One- and two-photon Jaynes–Cummings model: lowest level of a sector

A doublet (σz = ±1, σ₊ = σ₋† = |↑⟩⟨↓|) couples to an untruncated oscillator a. In units of a's quantum,
H = a†a + 0.25σz + 0.1(a²σ₊ + a†²σ₋) + 0.6(aσ₊ + a†σ₋).
Enclose the lowest energy E among the states that H connects to |1,↓⟩ (one quantum).

Bounds, which may include a small safety margin, are rounded outwards (lower ones down, upper ones up). Gaps, misses and percentage errors come from the printed numbers.

a²σ₊ annihilates |1,↓⟩, and aσ₊ and a†²σ₋ alternately generate |1,↓⟩, |0,↑⟩, |2,↓⟩, |1,↑⟩, |3,↓⟩, …. In this chain d(n) = ⟨n|H|n⟩ and β(n) = ⟨n−1|H|n⟩², counting sites from 0.
|j+1,↓⟩: d(2j) = (j+1) − 0.25 = j + 0.75, β(2j) = 0.01j(j+1).
|j,↑⟩: d(2j+1) = j + 0.25, β(2j+1) = 0.36(j+1).
Thus d = 0.75, 0.25, 1.75, 1.25, 2.75, 2.25, 3.75, 3.25, … and β = 0, 0.36, 0.02, 0.72, 0.06, 1.08, 0.12, 1.44, ….

For any weight q > 0, a link can lower the energy by at most qψ(n)² + (β/q)ψ(n−1)², by a completed square. So H ≥ diag R, with R(n) = d(n) − q(n) − β(n+1)/q(n+1) and q(0) = 0. The weights q(2j) = 0.5(j+1) and q(2j+1) = 0.4(j+1) give, for n ≥ 1,
R(2j) = j + 0.75 − 0.5(j+1) − 0.9 = 0.5j − 0.65,
R(2j+1) = j + 0.25 − 0.4(j+1) − 0.02(j+1) = 0.58j − 0.17.
So R = −0.15, −0.17, −0.15, 0.41, 0.35, … and E ≥ R(1) = −0.17.

Now keep sites 0 to 3 exact. For the tail, q(2j) = 0.625(j+1) and q(2j+1) = 0.625(j+1) give, for n ≥ 1,
R(2j) = j + 0.75 − 0.625(j+1) − 0.576 = 0.375j − 0.451,
R(2j+1) = j + 0.25 − 0.625(j+1) − 0.016(j+1) = 0.359j − 0.391.
Beyond site 3, R(n) ≥ R(4) = 0.299 ≥ x = −0.161, so there the pivots of H − x, eliminated inwards by p(n) = d(n) − x − β(n+1)/p(n+1), are at least q(n). From q(4) = 1.875, rounding down:
p(3): 1.411 − 0.06/1.875 → 1.379
p(2): 1.911 − 0.72/1.379 → 1.388
p(1): 0.411 − 0.02/1.388 → 0.396
p(0): 0.911 − 0.36/0.396 → 0.001
All are positive, so E ≥ −0.161. The state ψ = (13, −20, 2, −1) has Σψ² = 574 and Σdψ² = 126.75 + 100 + 7 + 1.25 = 235, and the links subtract 2(260√0.36 + 40√0.02 + 2√0.72) ≥ 326.7, so ⟨H⟩ ≤ (235 − 326.7)/574 ≤ −0.159.

The coupling lowers the level by S = d(1) − E ≈ 0.410. Each row is a separate certificate, whose pivots keep more digits than the worked ones.
last site kept | lower (pivots) | upper (chain cut there) | gap/S | time
1 | −0.162 | −0.149 | 0.032 | 3 ms
2 | −0.1605 | −0.1572 | 0.0080 | 4 ms
3 | −0.160013 | −0.159928 | 2.1e-4 | 3 ms
4 | −0.159996 | −0.159982 | 3.4e-5 | 4 ms
5 | −0.15999262 | −0.15999237 | 6.1e-7 | 4 ms
6 | −0.159992556 | −0.159992528 | 6.8e-8 | 4 ms

The bound −0.17 misses by 2.4% of S, of which 77% is ⟨R⟩ − R(1) and 23% the dropped squares. Uncertified, ⟨a†a⟩ ≈ 0.317 and ⟨σz⟩ ≈ 0.386.

Second-order perturbation theory about site 1 gives 0.25 − 0.36/0.5 − 0.02/1.5 ≈ −0.483, which is too low by 79% of S.

With the couplings scaled by λ, new round weights, and the miss and S taken from each row's upper bound:
λ | bound from the least R | E | its miss/S
0.25 | 0.19875 | [0.20767, 0.20768] | 21%
0.5 | 0.0950 | [0.1067, 0.1068] | 8.2%
1.5 | −0.5375 | [−0.4576, −0.4575] | 11%
2 | −0.8500 | [−0.7740, −0.7739] | 7.4%
3 | −3.30 | [−1.53, −1.52] | 101%